Lower bounds from smaller clusters, for charges (+2, +2, −1, −2) of masses (5, 5, 1, 1) in a plane

Four point charges move in a continuous plane, with H = Σ pᵢ²/2mᵢ + Σᵢ<ⱼ qᵢqⱼ/rᵢⱼ and ħ = 1. Particles 1 to 4 have charges +2, +2, −1, −2 and masses 5, 5, 1, 1. E is the bottom of the spectrum, at zero total momentum, with identical particles symmetric in space. Labels such as 13 name groups of particles. Bound E by splitting H.

Bounds are rounded outwards (lower ones down, upper ones up). Gaps, and percentages of them, come from the printed numbers.

If H is split into pieces, E is at least the sum of their ground energies. An attraction −g/r with kinetic energy νk²/2, where the momentum k is conjugate to the separation, has the ground energy −2g²/ν. An isolated pair has ν = 1/mᵢ + 1/mⱼ:
attracting pairs | g | ν | energy alone
13, 23 | 2 | 1.2 | −20/3
14, 24 | 4 | 1.2 | −80/3

Drop the repulsions (12, 34) and divide each particle's kinetic energy equally among its attractions. Rounded down, the pairs get ν₁₃ = ν₁₄ = ν₂₃ = ν₂₄ = 0.6, so E ≥ −2[2 × 4/0.6 + 2 × 16/0.6] ≥ −133.34. Better, particle 1 gives all to 14; 2 gives all to 24; 3 gives 0.5 to 13 and 0.5 to 23; 4 gives 0.5 to 14 and 0.5 to 24. Then ν₁₃ = ν₂₃ = 0.5; ν₁₄ = ν₂₄ = 0.7, and E ≥ −2[2 × 4/0.5 + 2 × 16/0.7] ≥ −123.43.

At zero total momentum p₁ can be eliminated, and any combination Σcₙpₙ with cⱼ − cᵢ = 1 (and c₁ = 0) is conjugate to the separation of i and j. A semidefinite program picks
k₁₃ = 0.197p₂ + p₃ + 0.121p₄, ν₁₃ = 0.673
k₁₄ = 0.439p₂ + 0.271p₃ + p₄, ν₁₄ = 0.901
k₂₃ = −0.197p₂ + 0.803p₃ − 0.075p₄, ν₂₃ = 0.673
k₂₄ = −0.439p₂ − 0.168p₃ + 0.561p₄, ν₂₄ = 0.901
To three decimals, Σνk² is 0.4p₂² + 1.199p₃² + 1.198p₄² + 0.4p₂·p₃ + 0.399p₂·p₄ + 0.4p₃·p₄, and twice the kinetic energy is 0.4p₂² + 1.2p₃² + 1.2p₄² + 0.4p₂·p₃ + 0.4p₂·p₄ + 0.4p₃·p₄. Unrounded, the latter minus the former is positive semidefinite. So E ≥ −2[2 × 4/0.673 + 2 × 16/0.901] ≥ −94.81.

A triple can also keep part of a repulsion. Each takes a positive part of the kinetic form, which fixes its three ν (rounded here, with their shares of the isolated values; the rest of each is spent in triples that lack that pair). Its energy is at least inf (hφ)/φ for its Hamiltonian h and any φ > 0 (Barta). Here log φ is a polynomial of 255 terms in compactified distances, and Bernstein expansions verify the infimum. With optimized shares:
134 (and likewise 234): potential −1.16/r₁₃ − 0.68/r₁₄ + 1/r₃₄, with ν₁₃ = 0.4551 (38%), ν₁₄ = 0.1880 (16%), ν₃₄ = 0.1769 (8.8%). Its pair 13 alone would have −5.913, and the triple is above −6.023.
123: potential −0.84/r₁₃ − 0.84/r₂₃ + 0.4/r₁₂, with ν₁₃ = 0.5555 (46%), ν₂₃ = 0.5555 (46%), ν₁₂ = 0.0160 (4.0%). Its pair 13 alone would have −2.540, and the triple is above −4.863.
124: potential −3.32/r₁₄ − 3.32/r₂₄ + 3.6/r₁₂, with ν₁₄ = 0.9925 (83%), ν₂₄ = 0.9925 (83%), ν₁₂ = 0.1454 (36%). Its pair 14 alone would have −22.21, and the triple is above −26.138.
So E ≥ −2 × 6.023 − 4.863 − 26.138 ≥ −43.05.

From above, 200 correlated Gaussians give E ≤ −38.45, in ball arithmetic. Relative to that energy:
pieces | E ≥ | gap | seconds
pairs, equal shares | −133.34 | 247% | –
pairs, tuned shares | −123.43 | 221% | –
pairs, mixed momenta | −94.81 | 147% | 0.02
triples | −43.05 | 12% | 170
Thus −43.05 ≤ E ≤ −38.45, from the row for triples. Triples close 92% of the gap that pairs leave.

The rest is uncertified. The triples' own trial energies add up to −42.60, so up to about 9.8% of their gap comes from bounding them, and the rest from the splitting. With the repulsions dropped, the best triples would give about −89.4. In the Gaussian state the repulsion is 19.2 (12) and 8.88 (34), or 50% of the pairs' gap of 56.36. Each triple's mean in that state exceeds its bound. The last column is the loss, relative to |E|, of the best splitting without that triple and its copies.
triple | mean | excess, over all copies | loss without it
134 (×2) | −4.381 | 3.284 | 20%
123 | −4.327 | 0.536 | 1.9%
124 | −25.366 | 0.772 | 75%

The relaxations' optimal ⟨1/r⟩, beside the Gaussian state's:
pairs | coupling | pairs' optimum | triples' optimum | Gaussians
12 | +4 | dropped | 4.5 | 4.81
13, 23 | −2 | 11.9 | 6.9 | 5.75
14, 24 | −4 | 17.8 | 10 | 10.3
34 | +2 | dropped | 3.1 | 4.44